Two-electron density-matrix bounds for HMgGeH₃ with Ge–H2 at 2.6 Å, (6e, 8o)

The model geometry is C3v, with these bond lengths in Å: Mg–Ge 2.59; Mg–H1 1.72; Ge–H2, Ge–H3, Ge–H4 1.55. Angles: Ge–Mg–H1 180°, H2–Ge–Mg 114°. From there Ge–H2 is set to 2.6 Å, the pieces moving rigidly. H is the Coulomb Hamiltonian of 6 electrons in the 8 natural orbitals of a ¹A′ CASSCF/cc-pVDZ solution, with 21 inner orbitals (16 a′, 5 a″) kept full. This finite model is defined by its integrals in double precision, and its lower bounds say nothing about the continuum.

Orbitals (Cs labels; main atomic weights; outer means beyond the valence shells):
1 (a′): σ(Ge–H3, Ge–H4); H3/H4 1s 48%, Ge 4p 32%
2 (a″): σ(Ge–H3, Ge–H4); H3/H4 1s 57%, Ge 4p 42%
3 (a′): σ(Ge–H2); H2 1s 55%, Ge 4p 39%
4 (a′): σ*(Ge–H2); Ge 4p 45%, H2 1s 44%
5 (a′): σ*(Ge–H3, Ge–H4); H3/H4 1s 47%, Ge 4p 30%
6 (a″): σ*(Ge–H3, Ge–H4); Ge 4p 54%, H3/H4 1s 40%
7 (a″), 8 (a′): outer

The determinant Φ with occupations |22200000⟩ lies at −2277.1368 hartree. E is H's lowest singlet eigenvalue, in millihartree (mEh) from there, and −E will be called the correlation energy. How closely does each positivity condition bound E, and what does it forbid?

Energy bounds are rounded outwards (lower ones down, upper ones up). The gaps and percentages that follow come from the printed numbers, and are rounded down where marked ≥.

⟨H⟩ is linear in the one- and two-electron density matrices (the moments), so its minimum under conditions that every state obeys is a lower bound, here certified in interval arithmetic. The minimizing moments are called the optimum. With annihilators a, occupations n = a†a and their total N, ⟨B†B⟩ ≥ 0 for any linear combination B of monomials aa (D), a†a† (Q) or a†a (G). For aaa (T1) or a†aa (T2), the three-electron terms cancel in ⟨B†B + BB†⟩ ≥ 0. The moments are spin-invariant, and obey the sum rules ⟨X(N − 6)⟩ = ⟨XS_z⟩ = 0 for X = 1 or a†a. So the 6 electrons form 6 singlet and 9 triplet pairs, and the 10 holes 15 and 30. The 583 distinct moments fill blocks of these sizes.
operators | A′ | A″
D, Q, spin 0 | 21 | 15
D, Q, spin 1 | 13 | 15
G, spin 0 | 34 | 30
G, spin 1 | 34 | 30
T1, spin 1/2 | 85 | 83
T1, spin 3/2 | 25 | 31
T2, spin 1/2 | 260 | 252
T2, spin 3/2 | 110 | 114

H couples Φ by V = 137 mEh to a function with occupations |22020000⟩ that lies Δ = 351 above it, so those two alone reach about Δ/2 − √(V² + Δ²/4) = −47. Full CI (606 ¹A′ functions) gives a state Ψ with the leading weights |22200000⟩ 0.868, |22020000⟩ 0.101, |11201100⟩ 0.0075, |20202000⟩ 0.0034, |20200200⟩ 0.0033, |02202000⟩ 0.0029 and occupations 1.973, 1.967, 1.789, 0.212, 0.026, 0.021, 0.007, 0.006. Ψ proves E ≤ −89.2431 and is numerically exact, so a lower bound's gap to that is its own slack. Among cheaper upper bounds, CISD (73 functions) gives −83.4, CISDT (239 functions) gives −83.8 and CISDTQ (464 functions) gives −89.167.

In the ladder, Pauli caps each spin orbital at one electron. An eigenvalue is the least value of a condition's mean square over B with coefficients of norm 1, and the last column has those below −10⁻⁵ of the next two conditions, at each optimum.
conditions | E ≥ | gap | gap over −E | seconds | eigenvalues
D | −1406 | 1316.7569 | 1475% | 0.3 | Q −2.0, G −6.0
D+Pauli | −1117 | 1027.7569 | 1152% | 0.3 | Q −1.0, G −1.8
DQ | −161.5 | 72.2569 | 81% | 0.3 | G −0.40, T1 −0.11
DG | −95.07 | 5.8269 | 6.5% | 0.4 | Q −0.036, T1 −0.036
DQG | −93.36 | 4.1169 | 4.6% | 0.5 | T1 −0.0059, T2 −0.0092
DQG+T1 | −91.190 | 1.9469 | 2.2% | 1.1 | T2 −0.0025
DQG+T2 | −89.3002 | 0.0571 | 0.064% | 7.3 | –
DQG+T1+T2 | −89.2997 | 0.0566 | 0.063% | 10 | –

D alone lets orbital 2 [σ(Ge–H3, Ge–H4)] hold 2.88 electrons, and Pauli closes 22% of the D gap.

The D+Pauli optimum violates Q, for example on orbitals 1, 2 [σ(Ge–H3, Ge–H4)]. Take B₁ = a†₂↑a†₂↓ and B₂ = a†₁↑a†₁↓.
rounded mean of | Ψ | D+Pauli
B₁†B₁ = (1−n₂↑)(1−n₂↓) = 1 − n₂↑ − n₂↓ + n₂↑n₂↓ | 0.010 | 0.152
B₂†B₂ = (1−n₁↑)(1−n₁↓) = 1 − n₁↑ − n₁↓ + n₁↑n₁↓ | 0.007 | −0.080
B₁†B₂ = a₂↓a₂↑a†₁↑a†₁↓ = a†₁↑a†₁↓a₂↓a₂↑ | 0.007 | −0.956
The last column's −0.080 for B₂ is already impossible, and the cross term makes it worse. For B = B₁ + B₂, ⟨B†B⟩ = 0.152 − 0.080 − 2×0.956 = −1.840, against 0.031 in Ψ. In all, Q closes 93% of the D+Pauli gap. Imposing this 2×2 block alone gives E ≥ −913, or 21% of the gain from Q. All of Q on these 2 orbitals gives E ≥ −635, or 50% of that gain.

The DQ optimum violates G, for example on orbitals 1 [σ(Ge–H3, Ge–H4)], 3 [σ(Ge–H2)], 4 [σ*(Ge–H2)] and 8 [outer]. Take B₁ = a†₄↑a₃↑, B₂ = a†₃↓a₄↓ and B₃ = a†₁↑a₈↑.
rounded mean of | Ψ | DQ
B₁†B₁ = n₃↑(1−n₄↑) = n₃↑ − n₃↑n₄↑ | 0.893 | 0.883
B₂†B₂ = (1−n₃↓)n₄↓ = n₄↓ − n₃↓n₄↓ | 0.105 | 0.110
B₃†B₃ = (1−n₁↑)n₈↑ = n₈↑ − n₁↑n₈↑ | 0.002 | 0.015
B₁†B₂ = a†₃↑a₄↑a†₃↓a₄↓ = a†₃↑a†₃↓a₄↓a₄↑ | −0.305 | −0.319
B₁†B₃ = a†₃↑a₄↑a†₁↑a₈↑ = −a†₁↑a†₃↑a₈↑a₄↑ | 0.009 | 0.120
B₂†B₃ = a†₄↓a₃↓a†₁↑a₈↑ = −a†₁↑a†₄↓a₈↑a₃↓ | −0.003 | 0.009
For B = B₁ + 2B₂ − 2B₃, the last column gives ⟨B†B⟩ = 0.883 + 4×0.110 + 4×0.015 − 4×0.319 − 4×0.120 − 8×0.009 = −0.445, against 0.089 in Ψ. In all, G closes 94% of the DQ gap. Imposing this 3×3 block alone gives E ≥ −157.4, or 6.0% of the gain from G. All of G on these 4 orbitals gives E ≥ −154.6, or 10% of that gain.

The DG optimum violates Q, for example on orbitals 1 [σ(Ge–H3, Ge–H4)], 3 [σ(Ge–H2)] and 4 [σ*(Ge–H2)]. Take B₁ = a†₄↑a†₄↓, B₂ = a†₃↑a†₃↓ and B₃ = a†₁↑a†₁↓.
rounded mean of | Ψ | DG
B₁†B₁ = (1−n₄↑)(1−n₄↓) = 1 − n₄↑ − n₄↓ + n₄↑n₄↓ | 0.893 | 0.891
B₂†B₂ = (1−n₃↑)(1−n₃↓) = 1 − n₃↑ − n₃↓ + n₃↑n₃↓ | 0.104 | 0.105
B₃†B₃ = (1−n₁↑)(1−n₁↓) = 1 − n₁↑ − n₁↓ + n₁↑n₁↓ | 0.007 | 0.007
B₁†B₂ = a₄↓a₄↑a†₃↑a†₃↓ = a†₃↑a†₃↓a₄↓a₄↑ | −0.305 | −0.306
B₁†B₃ = a₄↓a₄↑a†₁↑a†₁↓ = a†₁↑a†₁↓a₄↓a₄↑ | −0.008 | −0.040
B₂†B₃ = a₃↓a₃↑a†₁↑a†₁↓ = a†₁↑a†₁↓a₃↓a₃↑ | 0.003 | −0.005
For B = B₁ + 2B₂ + 2B₃, the last column gives ⟨B†B⟩ = 0.891 + 4×0.105 + 4×0.007 − 4×0.306 − 4×0.040 − 8×0.005 = −0.085, against 0.109 in Ψ. In all, Q closes 29% of the DG gap. Imposing this 3×3 block alone gives E ≥ −94.98, or 5.3% of the gain from Q. All of Q on these 3 orbitals gives E ≥ −94.81, or 15% of that gain.

The DQG optimum violates T1, for example on orbitals 3 [σ(Ge–H2)], 4 [σ*(Ge–H2)] and 6 [σ*(Ge–H3, Ge–H4)]. For B = a₆↑a₄↑a₃↑ (braces are anticommutators), {B†, B} = n₃↑n₄↑n₆↑ + (1−n₃↑)(1−n₄↑)(1−n₆↑) = 1 − n₃↑ − n₄↑ − n₆↑ + n₃↑n₄↑ + n₃↑n₆↑ + n₄↑n₆↑ has the mean 0.0005 in Ψ, but −0.0009 in that optimum. In all, T1 closes 53% of the DQG gap. Imposing this inequality alone gives E ≥ −93.34, or 0.9% of the gain from T1. All of T1 on these 3 orbitals gives E ≥ −93.31, or 2.3% of that gain.

The DQG optimum violates T2, for example on orbitals 1, 2 [σ(Ge–H3, Ge–H4)], 4 [σ*(Ge–H2)] and 6 [σ*(Ge–H3, Ge–H4)]. Take B₁ = a†₄↓a₆↑a₂↓ and B₂ = a†₄↓a₄↑a₁↓.
rounded mean of | Ψ | DQG
{B₁†, B₁} = n₂↓(1−n₄↓)n₆↑ + (1−n₂↓)n₄↓(1−n₆↑) = n₄↓ − n₂↓n₄↓ + n₂↓n₆↑ − n₄↓n₆↑ | 0.0045 | 0.0028
{B₂†, B₂} = n₁↓n₄↑(1−n₄↓) + (1−n₁↓)(1−n₄↑)n₄↓ | 0.0016 | 0.0009
{B₁†, B₂} = [(1−n₄↓) + n₄↓]a†₂↓a†₆↑a₄↑a₁↓ = a†₂↓a†₆↑a₄↑a₁↓ | −0.0011 | −0.0029
In the last column the cross term's size exceeds the Cauchy–Schwarz limit √(0.0028×0.0009) = 0.0016. For B = B₁ + B₂, ⟨B†B + BB†⟩ = 0.0028 + 0.0009 − 2×0.0029 = −0.0021, against 0.0039 in Ψ. In all, T2 closes 99% of the DQG gap. Imposing this 2×2 block alone gains next to nothing. All of T2 on these 4 orbitals gives E ≥ −93.26, or 2.5% of the gain from T2.

The DQG+T1 optimum violates T2, for example on orbitals 4 [σ*(Ge–H2)] and 5, 6 [σ*(Ge–H3, Ge–H4)]. Take B₁ = a†₅↓a₆↑a₄↑ and B₂ = a†₆↓a₅↑a₄↑.
rounded mean of | Ψ | DQG+T1
{B₁†, B₁} = n₄↑(1−n₅↓)n₆↑ + (1−n₄↑)n₅↓(1−n₆↑) = n₅↓ − n₄↑n₅↓ + n₄↑n₆↑ − n₅↓n₆↑ | 0.00743 | 0.00559
{B₂†, B₂} = n₄↑n₅↑(1−n₆↓) + (1−n₄↑)(1−n₅↑)n₆↓ | 0.00560 | 0.00558
{B₁†, B₂} = −[n₄↑ + (1−n₄↑)]a†₆↑a†₆↓a₅↓a₅↑ = −a†₆↑a†₆↓a₅↓a₅↑ | −0.00579 | −0.00580
In the last column the cross term's size exceeds the Cauchy–Schwarz limit √(0.00559×0.00558) = 0.00558. For B = B₁ + B₂, ⟨B†B + BB†⟩ = 0.00559 + 0.00558 − 2×0.00580 = −0.00043, against 0.00145 in Ψ. In all, T2 closes 97% of the DQG+T1 gap. Imposing this 2×2 block alone gives E ≥ −91.188, or 0.1% of the gain from T2. All of T2 on these 3 orbitals gives E ≥ −91.187, or 0.2% of that gain.

The optima's moments, here and above, are uncertified. In this selection, n with no arrow counts both spins, and S is an orbital's spin.
rounded mean of | Ψ | DQG+T1+T2 | DQG+T1 | DQG | DQ
n₁ | 1.973 | 1.973 | 1.971 | 1.970 | 1.939
n₂ | 1.967 | 1.967 | 1.965 | 1.965 | 1.915
n₃ | 1.789 | 1.789 | 1.786 | 1.784 | 1.768
n₄ | 0.212 | 0.212 | 0.215 | 0.214 | 0.221
n₅ | 0.026 | 0.026 | 0.026 | 0.027 | 0.054
n₆ | 0.021 | 0.021 | 0.022 | 0.024 | 0.036
n₇ | 0.007 | 0.007 | 0.007 | 0.008 | 0.037
n₈ | 0.006 | 0.006 | 0.007 | 0.008 | 0.029
a†₄↑a†₄↓a₃↓a₃↑ | −0.305 | −0.305 | −0.305 | −0.306 | −0.319
a†₆↑a†₆↓a₂↓a₂↑ | −0.061 | −0.061 | −0.065 | −0.070 | −0.113
a†₅↑a†₅↓a₂↓a₂↑ | −0.061 | −0.061 | −0.060 | −0.066 | −0.099
S₁·S₂ | −0.009 | −0.009 | −0.007 | −0.005 | −0.006
S₅·S₆ | −0.007 | −0.007 | −0.005 | −0.004 | −0.005

So −89.2997 ≤ E ≤ −89.2431. CISD provably holds at least 83.4/93.36 ≥ 89.3% of the correlation energy by DQG, and 83.4/89.2997 ≥ 93.3% by DQG+T1+T2.